A biaxial molecular magnet of spin 33/2 in a tilted field: bounds from sums of squares

A giant spin has the anisotropy D S_z² + E′(S_x² − S_y²), with D = 1 and E′ = −0.3, so that x is its easy axis and z its hard one. The Zeeman field is (8, 0, 15). On the 34 states of S = 33/2, with [S_x, S_y] = iS_z,
H = −0.3 S_x² + 0.3 S_y² + S_z² − 8 S_x − 15 S_z.
Bound the lowest eigenvalue E.

Bounds are rounded outwards (lower ones down, upper ones up). Gaps and percentages come from the printed numbers, unless stated otherwise.

A coherent state along the unit vector n has ⟨S_x²⟩ = 264 n_x² + 8.25, so ⟨H⟩ = −79.2 n_x² + 79.2 n_y² + 264 n_z² − 132 n_x − 247.5 n_z + 8.25. At n = (√0.91, 0, 0.3), E ≤ −240.231. At the unrounded minimum the curvatures of ⟨H⟩/S are 27.587 and 46.240, so harmonic fluctuations would lower its −240.2320 by (√46.240 − √27.587)²/4, to −240.8308 (uncertified). With m the projection on the unrounded best n, the states m = 31/2 and 29/2 lie 36.9 and 72.3 above m = 33/2, and |⟨33/2|H|29/2⟩| ≈ 6.70. Mixing m ≥ 29/2 gives E ≤ −240.8493, m ≥ 25/2 gives E ≤ −240.8661 and m ≥ 17/2 gives E ≤ −240.8667.

Berezin–Lieb. H is an integral over coherent-state projectors, which resolve the identity, of a function found by S_x → 17.5 n_x and S_x² → 17.5·18 n_x² − 8.75. So E is at least that function's minimum on the sphere. The function is −94.5 n_x² + 94.5 n_y² + 315 n_z² − 140 n_x − 262.5 n_z − 8.75. Adding 166.95 (n² − 1) and completing squares, E ≥ −8.75 − 166.95 − 70²/72.45 − 131.25²/481.95 ≥ −279.077.

Real squares. Adding 0.546 times the Casimir S_x² + S_y² + S_z² = 288.75 gives H + 157.6575 = 0.246 S_x² + 0.846 S_y² + 1.546 S_z² − 8 S_x − 15 S_z. Completing each square, E ≥ −157.6575 − 4²/0.246 − 7.5²/1.546 ≥ −259.083. Equality would need the sharp values S_x ≈ 16.3, S_y = 0 and S_z ≈ 4.85, against ΔS_y ΔS_z ≥ |⟨S_x⟩|/2 ≈ 8.15.

Complex squares are positive too, and bring in the commutators:
A = 0.219 S_x + 0.0499 iS_y − 3.4462, A†A = 0.047961 S_x² + 0.00249001 S_y² − 1.5094356 S_x − 0.0109281 S_z + 11.87629444,
B = 1.519 S_z − 1.1076 iS_y − 7.47505, B†B = 1.22677776 S_y² + 2.307361 S_z² − 1.6824444 S_x − 22.7092019 S_z + 55.8763725025.
With 0.519 times the Casimir,
H + 149.86125 = 0.219 S_x² + 0.819 S_y² + 1.519 S_z² − 8 S_x − 15 S_z = A†A/0.219 + B†B/1.519 + r S_y² − 3.4462²/0.219 − 7.47505²/1.519,
where r = 0.819 − 0.0499²/0.219 − 1.1076²/1.519 ≈ 8.1×10⁻⁶ > 0. So E ≥ −149.86125 − 3.4462²/0.219 − 7.47505²/1.519 ≥ −240.8759.

Diagonalization gives E ≤ −240.866782, which is about 0.635 below the best coherent state's −240.2320. Gaps are shares of that 0.635. The ground state's unrounded moments give ⟨A†A/0.219⟩ ≈ 0.0087, ⟨B†B/1.519⟩ ≈ 0.00028 and ⟨r S_y²⟩ ≈ 8.7×10⁻⁵. The harmonic estimate is too high by 5.7%. The best sums of squares of polynomials of degree d in the spin give these bounds, beside the (uncertified) moments of their dual solutions. Each row has its own certificate, which isn't printed, so d = 1 can beat the rounded squares above.
d | operators | E ≥ | gap | ⟨S_x²⟩ | ⟨S_y²⟩ | ⟨S_z²⟩ | ⟨S_x⟩ | ⟨S_z⟩ | time
1 | 4 | −240.875783 | 1.4% | 248.01 | 10.79 | 29.95 | 15.73 | 4.92 | 20 ms
2 | 9 | −240.866784 | 0.00031% | 248.03 | 10.74 | 29.97 | 15.73 | 4.92 | 60 ms
exact | – | −240.866783 | – | 248.03 | 10.74 | 29.97 | 15.73 | 4.92 | –

For other spins, with the linear terms multiplied by S/16.5, the energy, that scale and each method's gap are below. The row S = 33/2 uses the figures above, and the others unrounded ones.
S | E ≤ | scale | Berezin–Lieb | real squares | d = 1 | d = 2
4 | −12.497 | 0.156 | 6414% | 2795% | 4.3% | 0.015%
8 | −54.351 | 0.309 | 6160% | 2846% | 2.7% | ≤0.01%
33/2 | −240.866 | 0.635 | 6017% | 2869% | 1.4% | 0.00031%
33 | −981.738 | 1.27 | 5951% | 2880% | 0.73% | ≤0.01%
66 | −3963.575 | 2.53 | 5916% | 2886% | 0.37% | ≤0.01%